Seven bosons on Haldane's sphere at 2l = 12 with Coulomb repulsion

N = 7 bosons share the 13 orbitals of one Landau level on a sphere, a finite shell with l = 6. That is the value 2l = 2 N − 2 of Laughlin's ν = 1/2 state. With n_m the number of pairs of angular momentum 2l − m (m even), and Haldane's pseudopotentials V_m as coefficients,
H = 0.9542 n₀ + 0.3729 n₂ + 0.2844 n₄ + 0.2465 n₆ + 0.2267 n₈ + 0.2163 n₁₀ + 0.2123 n₁₂.
These are the rounded values for 1/r (in units of e²/εℓ) in the n = 0 Landau level, with r the chord in magnetic lengths ℓ and radius √6. There is no neutralizing background. Bound the ground-state energy E.

Bounds are rounded outwards (lower ones down, upper ones up), and the certificate's constant down. Gaps come from the printed numbers, and the shares of the excess are rounded to sum to 100%.

The 7 numbers n_m ≥ 0 sum to 21. Spread evenly over the pair states they give 9.937, the mean energy of all 50,388 states. The occupations 1002000030001 of the L_z orbitals give E ≤ 7.971. An unrestricted condensate (70 ms) gives E ≤ 8.683. The best vector in 1,656 occupation states (40 ms) gives E ≤ 6.315. Gaps to the best upper bound are given as shares of the 3.622 gained below that mean.

Minimizing ⟨H⟩ over mean n_m, under conditions that every state obeys, bounds E from below. The rank-k density multipole has the square G_k = 7 + 2 Σ R_k(m) n_m ≥ 0, where the 6j symbol in R_k(m) = 13(−1)^m{6 6 12−m; 6 6 k} makes it a polynomial in x = (12 − m)(13 − m)/84 − 1: R₁ = x, R₂ = (84 x² + x − 28)/55.
With G₁ alone, the minimum 5.919 has n₄ = 19.6 and n₆ = 1.4, where R₁ ≈ −0.143, −0.500 and G₁ = 0. Dually, with rounded multipliers, every V_m ≥ 0.2995 + 0.1061 R₁, and Σ R_k n_m ≥ −3.5, so E ≥ 21·0.2995 − 3.5·0.1061 ≥ 5.918.
With G₁ and G₂ alone, the minimum 6.249 has n₂ ≈ 6.33, n₄ ≈ 10.75 and n₁₂ = 259/66, where R₂ ≈ −0.357, −0.481, 1.000 and G₁ = G₂ = 0. Dually, again with rounded multipliers, every V_m ≥ 0.3369 + 0.1804 R₁ + 0.0558 R₂, so E ≥ 21·0.3369 − 3.5·0.2362 ≥ 6.248.
With G₁, …, G₃ alone, the minimum 6.266 has n₂ ≈ 6.93, n₄ ≈ 9.25, n₈ = 12/13 and n₁₀ ≈ 3.90, where R₃ ≈ −0.429, 0.188, 0.062, −0.597 and G₁ = G₂ = G₃ = 0.
Each row gives the bound, and the multipole that its minimum violates most, both from unrounded n_m.
conditions | E ≥ | gap | worst multipole | time
G_k, k ≤ 1 | 5.919 | 11% | G₂ = −12 | <1 ms
G_k, k ≤ 2 | 6.249 | 1.8% | G₃ = −2.2 | <1 ms
G_k, k ≤ 3 | 6.266 | 1.4% | all ≥ 0 | <1 ms
Onsager's choice, subtracting the potential's own multipole expansion, gives 5.391 (gap 26%).

A rounded certificate for the full linear program subtracts
0.0987 G₁ + 0.0395 G₂ + 0.0085 G₃
from H, leaving the constant −1.02690 and pair energies ≥ 0.34727. So E ≥ 21·0.34727 − 1.02690 ≥ 6.265. The best trial state's excess of 0.050 over that sits, by unrounded values, in G₃ (47%), G₂ (43%) and n₆ (8%), with the other 2% in smaller terms. The unrounded certificate, which isn't printed, proves the stronger 6.266.

In all, 6.266 ≤ E ≤ 6.315, with the lower bound from the unrounded certificate.

The mean n_m at each optimum, and the structure factor from all the unrounded n_m (uncertified):
m | x | spread evenly | linear program | best trial
0 | 0.86 | 5.77 | 0 | 0.0007
2 | 0.31 | 4.85 | 6.93 | 8.54
4 | −0.14 | 3.92 | 9.25 | 4.34
6 | −0.50 | 3.00 | 0 | 3.74
8 | −0.76 | 2.08 | 0.92 | 2.62
10 | −0.93 | 1.15 | 3.90 | 1.48
12 | −1.00 | 0.23 | 0 | 0.28
G_k/7 for k = 1, …, 12, linear program: 0, 0, 0, 2.17, 1.19, 0.71, 2.12, 1.80, 2.35, 0.94, 1.20, 1.76.
Best trial: 0.00, 0.07, 0.39, 1.03, 1.61, 1.80, 1.70, 1.56, 1.52, 1.51, 1.54, 1.54.

Adding ⟨H⟩ ≤ 6.315 and extremizing each quantity proves that every ground state has ⟨n₀⟩ ≤ 0.13, 6.32 ≤ ⟨n₂⟩ ≤ 9.01, 4.32 ≤ ⟨G₆⟩ ≤ 23.22 and G₁ ≤ 0.488. As L(L + 1) = 42 G₁, its angular momentum is L ≤ 4, out of a possible 42.